Borromean windows of ABCD and its parts, in Gaussian wells

Particles move in the three-dimensional continuum at zero total momentum, with H = Σkᵢpᵢ² + gΣxᵢⱼ v(rᵢⱼ), p = −i∇ and v(r) = −exp(−r²). Here k = ħ²/2m is 1 for A, 1 for B, 1/10 for C and 1/5 for D, and x is 1 for AB, 0.39 for AC, 0.51 for AD, 0.28 for BC, 0.3 for BD and 0.12 for CD. For ABC, ABD, ACD, BCD and ABCD, numbered as written, bound the critical g above which H has negative spectrum. Which can be bound while none of their parts is?

Bounds are rounded outwards (lower ones down, upper ones up), which can only narrow a proved window. The table's ratios come from the printed bounds, and are also rounded outwards.

Counting nodes at zero energy shows that p² + gv first binds at g₀ ∈ [2.684, 2.6841]. So a pair binds at g₀(kᵢ + kⱼ)/x, which is in [5.368, 5.369] for AB, [7.570, 7.571] for AC, [6.315, 6.316] for AD, [10.544, 10.545] for BC, [10.736, 10.737] for BD and [6.710, 6.711] for CD.
If the kinetic energy T is at least Σaᵢⱼpᵢⱼ², with each pᵢⱼ conjugate to rᵢⱼ, then H ≥ 0 for g ≤ g₀ min(a/x). The naive shares (kᵢ + kⱼ)/(number of bodies − 1) drop each pair's overall motion, and Hall and Post's (kᵢ + kⱼ)(mᵢ + mⱼ)/Σm do not. Better still, take a simplex with squared edges Dᵢⱼ, put (Dⱼₗ − Dᵢₗ)/2Dᵢⱼ of each spectator's pₗ into pᵢⱼ, match T whenever pᵢ = −pⱼ and the rest vanish, and tune D until a is nearly proportional to x. Shares and their equations are exact rationals, used unrounded, and decimals of a/x are rounded down. In the other direction, a trial state has negative energy above g = ⟨T⟩/⟨−Σxv⟩.

ABC. For AB, AC and BC, the naive a/x = (1, 55/39, 55/28) gives 2.684, and Hall and Post's (1/3, 2.585, 3.601) gives only 0.894. Edges D₁₂ = 41, D₁₃ = 36 and D₂₃ = 39 give p₁₂ = (p₁ − p₂)/2 + (3/82)p₃, p₁₃ = (p₁ − p₃)/2 − (1/36)p₂ and p₂₃ = (p₂ − p₃)/2 − (5/78)p₁. Matching needs
a₁₂ + 0.2785 a₁₃ + 0.3182 a₂₃ ≈ 2
0.2148 a₁₂ + a₁₃ + 0.1900 a₂₃ ≈ 1.1
0.2879 a₁₂ + 0.2230 a₁₃ + a₂₃ ≈ 1.1
so T ≈ 1.667 p₁₂² + 0.6517 p₁₃² + 0.4746 p₂₃². Now a/x ≥ (1.667, 1.671, 1.694), and nothing binds up to 4.474. A Gaussian with ⟨r²⟩ ≈ (3.09, 2.80, 3.01) has ⟨T⟩ ≤ 2.094 and ⟨Σxv⟩ ≤ −0.3209, so its energy is negative from g = 6.526.

ABD. For AB, AD and BD, the naive a/x = (1, 20/17, 2) gives 2.684, and Hall and Post's (4/7, 2.016, 24/7) gives only 1.533. Edges D₁₂ = 57, D₁₃ = 47 and D₂₃ = 55 give p₁₂ = (p₁ − p₂)/2 + (4/57)p₃, p₁₃ = (p₁ − p₃)/2 − (1/47)p₂ and p₂₃ = (p₂ − p₃)/2 − (1/11)p₁. Matching needs
a₁₂ + 0.2717 a₁₃ + 0.3492 a₂₃ ≈ 2
0.1847 a₁₂ + a₁₃ + 0.1674 a₂₃ ≈ 1.2
0.3251 a₁₂ + 0.2292 a₁₃ + a₂₃ ≈ 1.2
so T ≈ 1.606 p₁₂² + 0.8214 p₁₃² + 0.4897 p₂₃². Now a/x ≥ (1.605, 1.610, 1.632), and nothing binds up to 4.307. A Gaussian with ⟨r²⟩ ≈ (3.15, 2.72, 3.11) has ⟨T⟩ ≤ 2.183 and ⟨Σxv⟩ ≤ −0.3470, so its energy is negative from g = 6.292.

ACD. For AC, AD and CD, the naive a/x = (55/39, 20/17, 5/4) gives 3.157, and Hall and Post's (1.939, 15/17, 75/32) gives only 2.368. Edges D₁₂ = 91, D₁₃ = 92 and D₂₃ = 50 give p₁₂ = (p₁ − p₂)/2 − (3/13)p₃, p₁₃ = (p₁ − p₃)/2 − (41/184)p₂ and p₂₃ = (p₂ − p₃)/2 + (1/100)p₁. Matching needs
a₁₂ + 0.5225 a₁₃ + 0.2401 a₂₃ ≈ 1.1
0.5340 a₁₂ + a₁₃ + 0.2601 a₂₃ ≈ 1.2
0.0725 a₁₂ + 0.0768 a₁₃ + a₂₃ ≈ 0.3
so T ≈ 0.6284 p₁₂² + 0.8145 p₁₃² + 0.1919 p₂₃². Now a/x ≥ (1.611, 1.597, 1.598), and nothing binds up to 4.286. A Gaussian with ⟨r²⟩ ≈ (3.30, 3.29, 2.00) has ⟨T⟩ ≤ 1.204 and ⟨Σxv⟩ ≤ −0.1913, so its energy is negative from g = 6.294.

BCD. For BC, BD and CD, the naive a/x = (55/28, 2, 5/4) gives 3.355, and Hall and Post's (2.700, 3/2, 75/32) gives 4.026. Edges D₁₂ = 38, D₁₃ = 40 and D₂₃ = 13 give p₁₂ = (p₁ − p₂)/2 − (27/76)p₃, p₁₃ = (p₁ − p₃)/2 − (5/16)p₂ and p₂₃ = (p₂ − p₃)/2 + (1/13)p₁. Matching needs
a₁₂ + 0.6602 a₁₃ + 0.1790 a₂₃ ≈ 1.1
0.7315 a₁₂ + a₁₃ + 0.3328 a₂₃ ≈ 1.2
0.0209 a₁₂ + 0.0352 a₁₃ + a₂₃ ≈ 0.3
so T ≈ 0.6160 p₁₂² + 0.6616 p₁₃² + 0.2638 p₂₃². Now a/x ≥ (2.200, 2.205, 2.198), and nothing binds up to 5.899. A Gaussian with ⟨r²⟩ ≈ (3.63, 3.86, 1.84) has ⟨T⟩ ≤ 1.102 and ⟨Σxv⟩ ≤ −0.1247, so its energy is negative from g = 8.838.

ABCD. For AB, AC, AD, BC, BD and CD, the naive a/x = (2/3, 0.9401, 0.7843, 55/42, 4/3, 5/6) gives 1.789, and Hall and Post's (4/17, 1.825, 0.8304, 2.542, 24/17, 75/34) gives only 0.631. Edges D₁₂ = 133, D₁₃ = 92, D₁₄ = 95, D₂₃ = 112, D₂₄ = 118 and D₃₄ = 56 give p₁₂ = (p₁ − p₂)/2 + (10/133)p₃ + (23/266)p₄, p₁₃ = (p₁ − p₃)/2 − (21/184)p₂ − (39/184)p₄, p₁₄ = (p₁ − p₄)/2 − (3/38)p₂ − (18/95)p₃, p₂₃ = (p₂ − p₃)/2 − (41/224)p₁ − (31/112)p₄, p₂₄ = (p₂ − p₄)/2 − (19/118)p₁ − (14/59)p₃ and p₃₄ = (p₃ − p₄)/2 + (3/112)p₁ + (3/56)p₂. Matching needs
a₁₂ + 0.3772 a₁₃ + 0.3352 a₁₄ + 0.4665 a₂₃ + 0.4369 a₂₄ + 0.00072 a₃₄ ≈ 2
0.1805 a₁₂ + a₁₃ + 0.4754 a₁₄ + 0.1005 a₂₃ + 0.0058 a₂₄ + 0.2239 a₃₄ ≈ 1.1
0.1710 a₁₂ + 0.5069 a₁₃ + a₁₄ + 0.0088 a₂₃ + 0.1149 a₂₄ + 0.2775 a₃₄ ≈ 1.2
0.3308 a₁₂ + 0.1489 a₁₃ + 0.0122 a₁₄ + a₂₃ + 0.5436 a₂₄ + 0.1993 a₃₄ ≈ 1.1
0.3439 a₁₂ + 0.0096 a₁₃ + 0.1773 a₁₄ + 0.6034 a₂₃ + a₂₄ + 0.3064 a₃₄ ≈ 1.2
0.00013 a₁₂ + 0.0830 a₁₃ + 0.0964 a₁₄ + 0.0498 a₂₃ + 0.0690 a₂₄ + a₃₄ ≈ 0.3
so T ≈ 1.262 p₁₂² + 0.4926 p₁₃² + 0.6453 p₁₄² + 0.3641 p₂₃² + 0.3805 p₂₄² + 0.1523 p₃₄². Now a/x ≥ (1.261, 1.263, 1.265, 1.300, 1.268, 1.269), and nothing binds up to 3.384. A Gaussian with ⟨r²⟩ ≈ (3.59, 2.72, 2.80, 3.16, 3.31, 1.80) has ⟨T⟩ ≤ 2.429 and ⟨Σxv⟩ ≤ −0.4877, so its energy is negative from g = 4.981.

Sums of correlated Gaussians (their number and time in brackets) give upper bounds. A cluster also has negative spectrum once any part of it does, which gives the better upper bound 6.711 for BCD (from CD). The last column is the critical g relative to the g at which one of the cluster's pairs first binds, so it is at most 1.
cluster | critical g ≥ | ≤, small basis | ≤, large basis | ratio
ABC | 4.474 | 5.314 (8, 0.1 s) | 5.252 (32, 0.7 s) | [0.833, 0.979]
ABD | 4.307 | 5.139 (8, 0.2 s) | 5.078 (32, 0.5 s) | [0.802, 0.946]
ACD | 4.286 | 5.166 (8, 0.1 s) | 5.124 (32, 0.5 s) | [0.678, 0.812]
BCD | 5.899 | 7.056 (8, 0.1 s) | 6.719 (32, 0.9 s) | [0.879, 1.000]
ABCD | 3.384 | 4.319 (10, 0.2 s) | 4.271 (48, 2.6 s) | [0.630, 0.796]
ABC is bound with no bound part for 5.252 < g ≤ 5.368. ABD is bound with no bound part for 5.078 < g ≤ 5.368. ACD is bound with no bound part for 5.124 < g ≤ 6.315. For BCD no window below the pair's 6.710 is proved. ABCD is bound with no bound part for 4.271 < g ≤ 4.286.